Zero-point energy of HAlCl⁺ with the exact kinetic energy

In HAlCl⁺, let ρ₁ and ρ₂ be the vectors from the central Al to H and Cl, in units of 1.543 and 2.007 Å, and θ the angle between them. Put uᵢ = 1/|ρᵢ|, zᵢ = 1 − uᵢ and d = cos θ + 1. With the commonest isotopes and the centre of mass removed, in cm⁻¹,

H = −7.026∇₁² − 0.1197∇₂² − (0.5123∇₁ + 0.3938∇₂)² + V₁ + V₂ + (7.026u₁² + 0.1197u₂²)(1250d + 1260d²) + W,
V₁ = 148000z₁² − 1000z₁³ + 10000z₁⁶,
V₂ = 367000z₂² − 489000z₂³ + 20000000z₂⁶,
W = −3100z₁z₂.

The potential was fitted to B3LYP/def2-TZVPP gradients near equilibrium, except for the sixth powers, which were added to keep each Vᵢ above most of its quadratic term. The rounded numbers define H. Bound the lowest of its levels E₀ ≤ E₁ ≤ … with zero angular momentum. All claims are about this model, not about experiment.

Bounds, including any figure marked "at least", are rounded outwards (lower ones down, upper ones up), and the coefficients of inequalities in the safe direction. Gaps and percentages come from the printed bounds.

Three steps lead to a solvable operator below H. The term with the sum of gradients is the central Al atom's kinetic energy, which is nonnegative and is dropped. By Sturm's theorem V₁ ≥ 147000z₁² and V₂ ≥ 299000z₂². And completing squares, −3100z₁z₂ ≥ −469z₁² − 5130z₂².

At zero angular momentum ψ depends only on the lengths ρᵢ and on c = cos θ, and on ρ₁ρ₂ψ each −∇ᵢ² acts as −∂²/∂ρᵢ² + uᵢ²L², with L² = −∂_c(1 − c²)∂_c. What is left therefore separates, since both bonds see the same angular operator L² + 1250d + 1260d². Its lowest levels λ are at least 50.46 and 154.95, as found in Legendre polynomials with the potential among high degrees replaced by its minimum.

Each bond is then a Kratzer problem k(−∂²/∂ρ² + λu²) + Dz², with levels D(1 − g/n²) for g = D/k and n = v + ½ + √(g + λ + ¼), v = 0, 1, …. For Al–H, k = 7.026 and D = 147000 − 469 = 146531, so g ≈ 20855.5 and the lowest has n − √g ≈ 0.675464 and an energy of at least 1361.17. For Al–Cl, k = 0.1197 and D = 299000 − 5130 = 293870, so g ≈ 2455050 and the lowest has n − √g ≈ 0.516182 and an energy of at least 193.52. Adding the two bonds' energies at the same λ, for quanta (v₁, v₂, angular), gives E₀ ≥ 1554.69 from (0, 0, 0), E₁ ≥ 1929.07 from (0, 1, 0), E₂ ≥ 2286.66 from (0, 0, 1) and E₃ ≥ 2302.73 from (0, 2, 0) (100 ms).

That bound on E₀ is 171 under the best upper bound below, or 9.9% of E₀. In the best trial state below (uncertified), the central atom's kinetic energy accounts for 124 of it, the lowered stretching curves for 32 and the cross terms for 4; the other 11 is gained by relaxing the state.

Now take ρ₁^142.4 exp(−142ρ₁) ρ₂^1157 exp(−1156ρ₂) (1 − cos θ)^48 times a polynomial in ρ₁, ρ₂ and cos θ. All integrals are rational multiples of its norm (3.0 s). The Ritz energy ε is an upper bound, and with E₁ ≥ 1929.07 and the variance σ², Temple's lower bound is ε − σ²/(1929.07 − ε), provided that the denominator is positive.

degree | functions | ε | σ² | Temple's bound | gap/E₀
0 | 1 | 1728 | 6046 | 1697 | 1.8%
2 | 10 | 1725.75 | 140.7 | 1725.05 | 0.041%
4 | 35 | 1725.682 | 2.389 | 1725.669 | 0.00075%
6 | 84 | 1725.68091 | 0.01356 | 1725.68084 | 4.1×10⁻⁶%
8 | 165 | 1725.68091 | 8.290×10⁻⁵ | 1725.68090 | 5.8×10⁻⁷%

So 1725.68090 ≤ E₀ ≤ 1725.68091 for HAlCl⁺. The harmonic frequencies of this H are 2080.04, 627.76, 377.25 and 377.25, and half their sum, 1731.15, is too high by at least 5.4. The best state has ⟨z₁⟩ = 0.00949, ⟨z₂⟩ = 0.00180 and ⟨d⟩ = 0.020, uncertified.

Gaps and ratios use the printed bounds unless stated. Intermediate decimals and uncertified values are each rounded from full precision. The final lower bound is the row of degree 8.